The one-dimensional soft-Coulomb model of [He–H–He]²⁺

Three electrons on a continuous line repel by w(r) = 1/√(r² + 2.25), in atomic units. Fixed nuclei of charges 2, 1 and 2 at x = −3, 0 and 3 attract each with v(x) = −2/√((x + 3)² + 2.25) − 1/√(x² + 2.25) − 2/√((x − 3)² + 2.25). E is the lowest doublet, and E′ the second doublet. Nuclear repulsion is not included.

Bounds, including those on v, orbital energies and Onsager's cost, are rounded outwards (lower ones down, upper ones up). Gaps and the percentage recovered come from the printed numbers.

Cutting the line at ±11 with Neumann conditions can only lower E, and v ≥ −0.478 outside. With one, two or three electrons out there, their repulsion dropped and the rest bounded as below, the energy is at least −3.303 − 0.478 = −3.781, −1.819 − 2 × 0.478 = −2.775 or −3 × 0.478 = −1.434. So a lower bound for |x| < 11 holds on the whole line, up to −3.781.

At the nuclei, v(0) = −2/√11.25 − 2/3 − 2/√11.25 = −1.859 and v(3) = −2/√38.25 − 1/√11.25 − 4/3 = −1.955. Inside the cuts, orbitals 1 to 5 have energies of at least −1.819, −1.698, −1.450, −1.161, −0.931. Dropping w gives E ≥ −2 × 1.819 − 1.698 = −5.336.

Onsager: w is positive definite, so the three electrons with countercharges 1, 0.8 and 1 at −3, 0 and 3 have energy ≥ 0, self-terms included. In place of their repulsion, v becomes −1/√((x + 3)² + 2.25) − 0.2/√(x² + 2.25) − 1/√((x − 3)² + 2.25), at a cost of ½(3 + 1² + 0.8² + 1²)w(0) + 1.6w(3) + w(6) ≤ 2.519. The new levels inside the cuts give E ≥ −2 × 0.759 − 0.683 − 2.519 = −4.720, recovering 64% of w's effect (about 0.962).

A preliminary trial state gives E ≤ −4.37. Bazley's inequality w ≥ P[P(w + c)⁻¹P]⁻¹P − c holds for any projection P and shift c > 0. If P keeps the orbital products with energy under the cutoff −4.37 + 3c, all others stay at or above −4.37, and a finite matrix gives the bound. Projected singly, the pairs in the orbitals (1,1,2), even or odd under exchange, would trade means for harmonic means:
pair | number | ⟨w⟩ | 1/⟨1/(w + 0.1)⟩ − 0.1
(1,1) even | 1 | 0.416 | 0.364
(1,2) odd | 1.5 | 0.370 − 0.115 ≈ 0.255 | 0.234
(1,2) even | 0.5 | 0.370 + 0.115 ≈ 0.485 | 0.446
First order is about −5.336 + 0.416 + 1.5 × 0.255 + 0.5 × 0.485 ≈ −4.295. The cutoff −4.07 keeps 33 doublets and gives −4.377. The best trial state's main configurations in the first eight orbitals have these uncertified weights.
orbitals | energy | in that matrix's lowest state | in the best trial state
(1,1,2) | −2 × 1.819 − 1.698 = −5.336 | 0.8554 | 0.8503
(1,2,3) | −1.819 − 1.698 − 1.450 = −4.967 | 0.1050 | 0.1054
(1,1,4) | −2 × 1.819 − 1.161 = −4.799 | 0.0277 | 0.0286
(2,3,3) | −1.698 − 2 × 1.450 = −4.598 | 0.0051 | 0.0059
(1,2,5) | −1.819 − 1.698 − 0.931 = −4.448 | 0.0035 | 0.0039
(1,3,4) | −1.819 − 1.450 − 1.161 = −4.430 | 0.0022 | 0.0026
(3,3,4) | −2 × 1.450 − 1.161 = −4.061 | left out | 0.0007
all others | – | 0.0011 | 0.0026

Rayleigh–Ritz with walls at ±11 gives upper bounds, and gaps are relative to w's effect, 0.962.
c | cutoff | Neumann states | lower | upper | gap | time
0.1 | −4.07 | 33 | −4.3767 | −4.3719 | 0.50% | 30 ms
0.3 | −3.47 | 92 | −4.37493 | −4.37421 | 0.075% | 40 ms
0.7 | −2.27 | 355 | −4.37452 | −4.37439 | 0.014% | 90 ms
1.5 | 0.13 | 1382 | −4.3744345 | −4.3744249 | 0.0010% | 0.99 s
So −4.3744345 ≤ E ≤ −4.3744249. The trial state has ⟨Σw⟩ ≈ 0.891 and largest natural occupations 1.931, 0.998, 0.066, 0.004, with 1.096, 0.808 and 1.096 electrons nearest to x = −3, 0 and 3.

The same method encloses the other state.
state | bound without w (inside the cuts) | main orbitals and weight | lower | upper | minus E
second doublet | −5.215 | (1,2,2), 83% | −4.290938 | −4.290922 | [0.0834869, 0.0835125]

Moving the three nuclei gives:
spacings | nuclear repulsion | that plus E | E′ − E
2, 2 | 4w(2) + 4w(4) = 2.5363 | [−2.44057, −2.44049] | [0.20424, 0.20446]
2.5, 2.5 | 4w(2.5) + 4w(5) = 2.1382 | [−2.51113, −2.51106] | [0.13019, 0.13035]
3, 3 | 4w(3) + 4w(6) = 1.83933125 | [−2.5351033, −2.5350936] | [0.0834869, 0.0835125]
3.5, 3.5 | 4w(3.5) + 4w(7) = 1.6092 | [−2.53869, −2.53858] | [0.05517, 0.05542]
4.5, 4.5 | 4w(4.5) + 4w(9) = 1.2817 | [−2.52752, −2.52733] | [0.02722, 0.02765]
So along this path the total has a local minimum between (3, 3) and (4.5, 4.5).